The anatomy of a DQG certificate for silylallene (H₃SiCHCCH₂), (10e, 10o)

The model geometry is Cs, with these bond lengths in Å: C1–C2 1.29; C2–C3 1.30; Si–C3 1.89; C1–H1, C1–H2 1.08; C3–H3 1.07; Si–H4, Si–H5 1.47; Si–H6 1.46. Angles: C1–C2–C3 180°, C2–C3–Si 123°, H3–C3–Si 117°, H6–Si–C3 110°, H4–Si–C3 108°, H1–C1–C2 122°. Dihedrals: H4–Si–C3–C2 121°, H1–C1–C3–Si −89°, C2–C3–Si–H6 0°, H3–C3–Si–H6 180°. H is the Coulomb Hamiltonian of 10 electrons in the 10 natural orbitals of a ¹A′ CASSCF/def2-SVP solution, with 14 inner orbitals (11 a′, 3 a″) kept full. This finite model is defined by its integrals in double precision, and its lower bounds say nothing about the continuum.

Orbitals (Cs labels; main atomic weights):
1 (a′): σ(C1–C2); C1 2p 27%, C2 2p 20%, C2 2s 13%
2 (a′): σ(C1–C2, Si–H6); H6 1s 28%, Si 3p 18%, C1 2p 12%
3 (a′): σ(Si–C3); C3 2p 35%, Si 3p 33%, H6 1s 16%
4 (a′): π(C1–C2); C1 2p 54%, C2 2p 44%
5 (a″): π(C2–C3); C3 2p 53%, C2 2p 43%
6 (a″): π*(C2–C3); C2 2p 51%, C3 2p 45%
7 (a′): π*(C1–C2); C2 2p 51%, C1 2p 46%
8 (a′): σ*(Si–C3, Si–H6); Si 3s 31%, H6 1s 20%, Si 3p 20%
9 (a′): σ*(C1–C2); C2 2s 34%, C1 2p 25%, C1 2s 24%
10 (a′): σ*(Si–C3, Si–H6); Si 3p 53%, H6 1s 21%, non-valence 11%

The determinant Φ with occupations |2222200000⟩ lies at −405.7857 hartree. E is H's lowest singlet eigenvalue, in millihartree (mEh) from there, and −E will be called the correlation energy. Which spin and symmetry blocks of the D, Q and G conditions carry the lower bound, and which squares hold its slack?

Energy bounds are rounded outwards (lower ones down, upper ones up). The gaps and percentages that follow come from the printed numbers, except the channels' shares in Φ and Ψ, which are rounded to add up to 100%.

⟨H⟩ is linear in the one- and two-electron density matrices (the moments), so its minimum under conditions that every state obeys is a lower bound, here certified in interval arithmetic. The minimizing moments are called the optimum. With annihilators a, occupations n = a†a and their total N, ⟨B†B⟩ ≥ 0 for any linear combination B of monomials aa (D), a†a† (Q) or a†a (G). The moments are spin-invariant, and obey the sum rules ⟨X(N − 10)⟩ = ⟨XS_z⟩ = 0 for X = 1 or a†a. So the 10 electrons form 15 singlet and 30 triplet pairs, as do the 10 holes. The singlet operators are P(p,q) = (a_p↑a_q↓ + a_q↑a_p↓)/√2, P(p,p) = a_p↑a_p↓ and C(p,q) = (a†_p↑a_q↑ + a†_p↓a_q↓)/√2, and the triplets are represented by R(p,q) = a_p↑a_q↑ and M(p,q) = a†_p↑a_q↓. Each condition thus splits into a singlet and a triplet channel, which are matrices with a row for each operator.

Full CI (9,996 ¹A′ functions) gives a state Ψ with the leading weights |2222200000⟩ 0.911, |2222020000⟩ 0.028, |2220202000⟩ 0.024, |1221201010⟩ 0.0057, |2112200101⟩ 0.0033, |2202200200⟩ 0.0027 and occupations 1.984, 1.984, 1.979, 1.938, 1.933, 0.068, 0.063, 0.021, 0.016, 0.015. Ψ proves E ≤ −110.09 and is numerically exact, so a lower bound's gap to that is its own slack. DQG gives E ≥ −121.63 in 5.1 s, a gap of 11.54 mEh, or 10% of the correlation energy.

The multipliers found write H − L = Σ w B†B, with L the bound and w ≥ 0 in mEh, up to the sum rules and the spin average. So in Φ the squares add up to −L = 121.63 mEh. These are the largest, with the leading terms of each normalized B (all such details are uncertified).
block | terms of B that annihilate Φ | its other terms | w | ⟨B†B⟩ in Φ | product
G singlet A′ | 0.57 C(1,9) − 0.39 C(2,9) − 0.32 C(4,7) + … | 0.17 C(5,5) − 0.12 C(7,4) − 0.11 C(2,2) + 0.09 C(3,3) − 0.08 C(1,1) + … | 1288 | 0.022 | 28.3
G singlet A′ | 0.47 C(1,9) + 0.38 C(3,8) − 0.32 C(2,9) + … | −0.13 C(3,3) + 0.12 C(2,2) + 0.10 C(6,5) − 0.09 C(5,5) + 0.08 C(1,1) + … | 1126 | 0.021 | 23.6
G singlet A′ | 0.58 C(3,10) + 0.57 C(2,8) + 0.37 C(1,8) + … | 0.06 C(8,2) + 0.06 C(10,3) + 0.04 C(8,1) + 0.03 C(10,2) + 0.03 C(5,5) + … | 797 | 0.011 | 8.77
G triplet A′ | 0.55 M(1,9) − 0.38 M(4,7) − 0.38 M(2,9) + … | 0.09 M(7,4) − 0.04 M(9,1) − 0.04 M(6,5) + 0.03 M(9,2) + 0.02 M(8,2) + … | 567 | 0.013 | 7.37
That is 56% of the sum.

In Ψ they add up to the gap, and the bound would be exact if every B annihilated Ψ. These are the largest there.
block | terms of B that annihilate Φ | its other terms | w | ⟨B†B⟩ in Ψ | product
G singlet A′ | 0.39 C(9,9) − 0.35 C(1,2) − 0.34 C(8,8) + … | −0.27 C(3,3) + 0.24 C(4,4) + 0.16 C(1,1) − 0.14 C(2,2) + 0.05 C(6,5) + … | 1653 | 0.00052 | 0.860
G singlet A″ | 0.46 C(2,5) − 0.46 C(3,5) + 0.34 C(6,9) + … | −0.01 C(7,5) + … | 178 | 0.0042 | 0.748
G singlet A″ | 0.47 C(3,5) − 0.42 C(1,5) + 0.37 C(6,9) + … | none above 0.01 | 141 | 0.0043 | 0.606
G singlet A′ | 0.81 C(5,6) + 0.26 C(4,7) − 0.22 C(9,9) + … | 0.17 C(3,3) − 0.13 C(1,1) + 0.13 C(6,5) + 0.06 C(7,3) + 0.04 C(8,3) + … | 200 | 0.0029 | 0.580
That is 24% of the sum.

Each channel's share of those two sums, over all its squares before rounding, and the bound without it:
channel | rows | in Φ | in Ψ | E ≥ without it | factor on the gap
D singlet | 55 | 6% | 4% | −125.12 | ×1.30
D triplet | 45 | < 1% | 6% | −122.35 | ×1.06
Q singlet | 55 | 9% | 7% | −126.39 | ×1.41
Q triplet | 45 | < 1% | 5% | −121.93 | ×1.03
G singlet | 100 | 66% | 60% | −1410 | ×113
G triplet | 100 | 19% | 18% | −136.5 | ×2.29

Without the G singlet, the optimum violates G, for example on orbitals 1 [σ(C1–C2)], 2 [σ(C1–C2, Si–H6)], 8 [σ*(Si–C3, Si–H6)] and 9 [σ*(C1–C2)]. Take B₁ = n₉↑, B₂ = n₈↓ and B₃ = a†₂↑a₁↑.
rounded mean of | Ψ | optimum
B₁†B₁ = n₉↑ | 0.008 | 0.495
B₂†B₂ = n₈↓ | 0.011 | 0.494
B₃†B₃ = n₁↑(1−n₂↑) = n₁↑ − n₁↑n₂↑ | 0.008 | 0.185
B₁†B₂ = n₈↓n₉↑ | 0.000 | 0.490
B₁†B₃ = n₉↑a†₂↑a₁↑ | 0.003 | 0.204
B₂†B₃ = n₈↓a†₂↑a₁↑ | −0.002 | −0.220
For B = B₁ − B₂ − B₃, the last column gives ⟨B†B⟩ = 0.495 + 0.494 + 0.185 − 2×0.490 − 2×0.204 − 2×0.220 = −0.654, against 0.017 in Ψ.

Without the G triplet, the optimum violates G, for example on orbitals 5 [π(C2–C3)] and 6 [π*(C2–C3)]. Take B₁ = a†₆↑a₅↓ and B₂ = a†₅↑a₆↓.
rounded mean of | Ψ | optimum
B₁†B₁ = n₅↓(1−n₆↑) = n₅↓ − n₅↓n₆↑ | 0.963 | 0.957
B₂†B₂ = (1−n₅↑)n₆↓ = n₆↓ − n₅↑n₆↓ | 0.031 | 0.028
B₁†B₂ = a†₅↓a₆↑a†₅↑a₆↓ = −a†₅↑a†₅↓a₆↓a₆↑ | 0.169 | 0.188
In the last column the cross term's size exceeds the Cauchy–Schwarz limit √(0.957×0.028) = 0.164. For B = B₁ − 4B₂, ⟨B†B⟩ = 0.957 + 16×0.028 − 8×0.188 = −0.099, against 0.107 in Ψ.

Without the Q singlet, the optimum violates Q, for example on orbitals 1 [σ(C1–C2)], 5 [π(C2–C3)] and 6 [π*(C2–C3)]. Take B₁ = a†₆↑a†₆↓, B₂ = a†₅↑a†₅↓ and B₃ = a†₁↑a†₁↓.
rounded mean of | Ψ | optimum
B₁†B₁ = (1−n₆↑)(1−n₆↓) = 1 − n₆↑ − n₆↓ + n₆↑n₆↓ | 0.962 | 0.957
B₂†B₂ = (1−n₅↑)(1−n₅↓) = 1 − n₅↑ − n₅↓ + n₅↑n₅↓ | 0.030 | 0.030
B₃†B₃ = (1−n₁↑)(1−n₁↓) = 1 − n₁↑ − n₁↓ + n₁↑n₁↓ | 0.002 | 0.001
B₁†B₂ = a₆↓a₆↑a†₅↑a†₅↓ = a†₅↑a†₅↓a₆↓a₆↑ | −0.169 | −0.176
B₁†B₃ = a₆↓a₆↑a†₁↑a†₁↓ = a†₁↑a†₁↓a₆↓a₆↑ | −0.009 | −0.050
B₂†B₃ = a₅↓a₅↑a†₁↑a†₁↓ = a†₁↑a†₁↓a₅↓a₅↑ | 0.002 | −0.007
For B = B₁ + 3B₂ + 3B₃, the last column gives ⟨B†B⟩ = 0.957 + 9×0.030 + 9×0.001 − 6×0.176 − 6×0.050 − 18×0.007 = −0.246, against 0.218 in Ψ.

Without the D singlet, the optimum violates D, for example on orbitals 5 [π(C2–C3)], 6 [π*(C2–C3)] and 9 [σ*(C1–C2)]. Take B₁ = a₅↓a₅↑, B₂ = a₆↓a₆↑ and B₃ = a₉↓a₉↑.
rounded mean of | Ψ | optimum
B₁†B₁ = n₅↑n₅↓ | 0.963 | 0.958
B₂†B₂ = n₆↑n₆↓ | 0.031 | 0.033
B₃†B₃ = n₉↑n₉↓ | 0.003 | 0.004
B₁†B₂ = a†₅↑a†₅↓a₆↓a₆↑ | −0.169 | −0.175
B₁†B₃ = a†₅↑a†₅↓a₉↓a₉↑ | −0.004 | −0.032
B₂†B₃ = a†₆↑a†₆↓a₉↓a₉↑ | 0.001 | −0.011
For B = B₁ + 4B₂ + 4B₃, the last column gives ⟨B†B⟩ = 0.958 + 16×0.033 + 16×0.004 − 8×0.175 − 8×0.032 − 32×0.011 = −0.458, against 0.155 in Ψ.

Without the D triplet, the optimum violates D, for example on orbitals 1 [σ(C1–C2)], 2 [σ(C1–C2, Si–H6)] and 9 [σ*(C1–C2)]. Take B₁ = a₉↑a₂↑ and B₂ = a₉↑a₁↑.
rounded mean of | Ψ | optimum
B₁†B₁ = n₂↑n₉↑ | 0.00593 | 0.00531
B₂†B₂ = n₁↑n₉↑ | 0.00329 | 0.00244
B₁†B₂ = n₉↑a†₂↑a₁↑ | 0.00310 | 0.00384
In the last column the cross term's size exceeds the Cauchy–Schwarz limit √(0.00531×0.00244) = 0.00360. For B = 2B₁ − 3B₂, ⟨B†B⟩ = 4×0.00531 + 9×0.00244 − 12×0.00384 = −0.00288, against 0.01613 in Ψ.

Dropping a single symmetry block of G gives these lower bounds, and factors on the gap.
symmetry | rows | singlet | triplet
A′ | 68 | −1384 (×110) | −136.5 (×2.29)
A″ | 32 | −124.95 (×1.29) | −121.63 (×1.00)